The best order of 6 unequal inverse-square repellers in a linear harmonic trap

6 classical particles move on the x axis: 3 of kind A (charge q = 1, trap energy x²), 1 of kind B (charge q = 2, trap energy 1.5x²), 1 of kind C (charge q = 3, trap energy 1.5x²) and 1 of kind D (charge q = 4, trap energy x²). A pair at distance r adds qq′/r². Find the order in the ground state, and enclose its energy E₀.

Bounds, including the cost of other orders, are rounded outwards (lower ones down, upper ones up), and the closest rival's energy down and its slack up. Percentages come from the printed bounds.

Clusters first. Write each trap energy as kx²/2. The k total 14, so Lagrange's identity bounds the trap energy below by Σ_pairs kk′r²/28, and each pair can be minimized alone.
pair | number | energy | best r | minimum
AA | 3 | (1/7)r² + 1/r² | 1.627 | 0.7559
AB | 3 | (3/14)r² + 2/r² | 1.748 | 1.3093
AC | 3 | (3/14)r² + 3/r² | 1.934 | 1.6036
AD | 3 | (1/7)r² + 4/r² | 2.3 | 1.5119
BC | 1 | (9/28)r² + 6/r² | 2.079 | 2.7775
BD | 1 | (3/14)r² + 8/r² | 2.472 | 2.6186
CD | 1 | (3/14)r² + 12/r² | 2.736 | 3.2071
So E₀ ≥ 24.14. The sum of a triple's three such pair energies has the minimum (certified as below) AAA 2.777 (×1), AAB 4.084 (×3), AAC 4.680 (×3), AAD 4.307 (×3), BAC 6.645 (×3), BAD 6.113 (×3), CAD 6.932 (×3), CBD 9.667 (×1). Each pair lies in 4 triples, and dividing the total by 4 gives E₀ ≥ 27.68. The 15 clusters of 4, divided by 6, give 30.77. The 6 clusters of 5, divided by 4, give 33.53.

In a fixed order each pair energy is convex in x′ − x, so it lies above its tangent at trial positions, a constant force 2qq′/r³. The particles then decouple. With G the net force on one from the others, minimizing kx²/2 − Gx gives E ≥ E_trial − Σ (kx − G)²/(2k) for that whole order. Take CABAAD at −2.196, −1.09, −0.215, 0.636, 1.375, 2.695. For each later particle, a row gives the distance, the pair energy and the force on that particle.
C₁ | 1.106, 2.452511, 4.4349 | 1.981, 1.528911, 1.5436 | 2.832, 0.374054, 0.2642 | 3.571, 0.235256, 0.1318 | 4.891, 0.501633, 0.2051
A₂ | 0.875, 2.612245, 5.9708 | 1.726, 0.335675, 0.389 | 2.465, 0.164576, 0.1335 | 3.785, 0.279208, 0.1475
B₃ | 0.851, 2.761664, 6.4904 | 1.59, 0.791108, 0.9951 | 2.91, 0.944722, 0.6493
A₄ | 0.739, 1.831096, 4.9556 | 2.059, 0.943512, 0.9165
A₅ | 1.32, 2.295684, 3.4783
particle | G | kx | slack
C₁ | −6.5796 | −6.588 | 1.2×10⁻⁵
A₂ | −2.2059 | −2.18 | 0.00017
B₃ | −0.6204 | −0.645 | 0.00010
A₄ | 1.2715 | 1.272 | 6.3×10⁻⁸
A₅ | 2.7377 | 2.75 | 3.8×10⁻⁵
D₆ | 5.3967 | 5.39 | 1.1×10⁻⁵
The rows' pair energies sum to 5.092365 + 3.391704 + 4.497494 + 2.774608 + 2.295684, and the trap adds 18.049208. The minimum for CABAAD is therefore in [36.10073, 36.10107].

trial for CABAAD | lower | upper | gap/E₀
equal spacing 1 from −2.3, matched to the equilibrium | 8 | 38 | 83%
equilibrium rounded to 0.1 | 33.5 | 36.2 | 7.5%
equilibrium rounded to 0.01 | 36.068 | 36.103 | 0.097%
equilibrium rounded to 0.001 | 36.10073 | 36.10107 | 0.00094%
Measured from the final upper bound, the cluster bounds leave 33%, 23%, 15% and 7.1%.

The closest rival, CAABAD, taken at −2.192, −1.098, −0.382, 0.465, 1.367, 2.703, has the unbalanced forces 0.004, 0.003, −0.005, −0.003, 0.002, −0.001, so it can't go below its energy less its slack, 36.11015 − 0.00002 = 36.11013. Certifying all 60 orders (up to reflection) at their equilibria, in interval arithmetic, took 0.09 s. The table has the lowest 14 and the highest two.
rank | order | spacings | E, at least
1 | CABAAD | 1.11, 0.88, 0.85, 0.74, 1.32 | 36.101049
2 | CAABAD | 1.09, 0.72, 0.85, 0.90, 1.34 | 36.11015
3 | CBAAAD | 1.30, 0.86, 0.69, 0.73, 1.32 | 36.1810
4 | CAAABD | 1.09, 0.71, 0.69, 0.87, 1.55 | 36.209
5 | ACABAD | 1.10, 1.00, 0.86, 0.90, 1.34 | 37.52
6 | ACAABD | 1.10, 0.99, 0.70, 0.87, 1.55 | 37.58
7 | ACBAAD | 1.10, 1.18, 0.85, 0.74, 1.32 | 37.65
8 | BCAAAD | 1.26, 0.97, 0.69, 0.73, 1.31 | 37.68
9 | BAAACD | 0.95, 0.70, 0.69, 0.98, 1.70 | 37.82
10 | BACAAD | 0.96, 0.97, 0.96, 0.74, 1.32 | 38.00
11 | ABAACD | 0.99, 0.87, 0.69, 0.98, 1.70 | 38.02
12 | BAACAD | 0.95, 0.71, 0.95, 1.01, 1.34 | 38.04
13 | AABACD | 0.82, 0.88, 0.85, 0.99, 1.70 | 38.20
14 | ABACAD | 0.99, 0.88, 0.96, 1.01, 1.34 | 38.29
59 | AAADCB | 0.80, 0.70, 1.00, 1.37, 1.23 | 46.02
60 | AACDBA | 0.80, 0.96, 1.36, 1.22, 0.97 | 46.46
The first equilibrium's energy is at most 36.101050. So 36.101049 ≤ E₀ ≤ 36.101050, and the ground state is CABAAD. Any inequivalent order costs at least 0.0091 more, about 0.025% of E₀.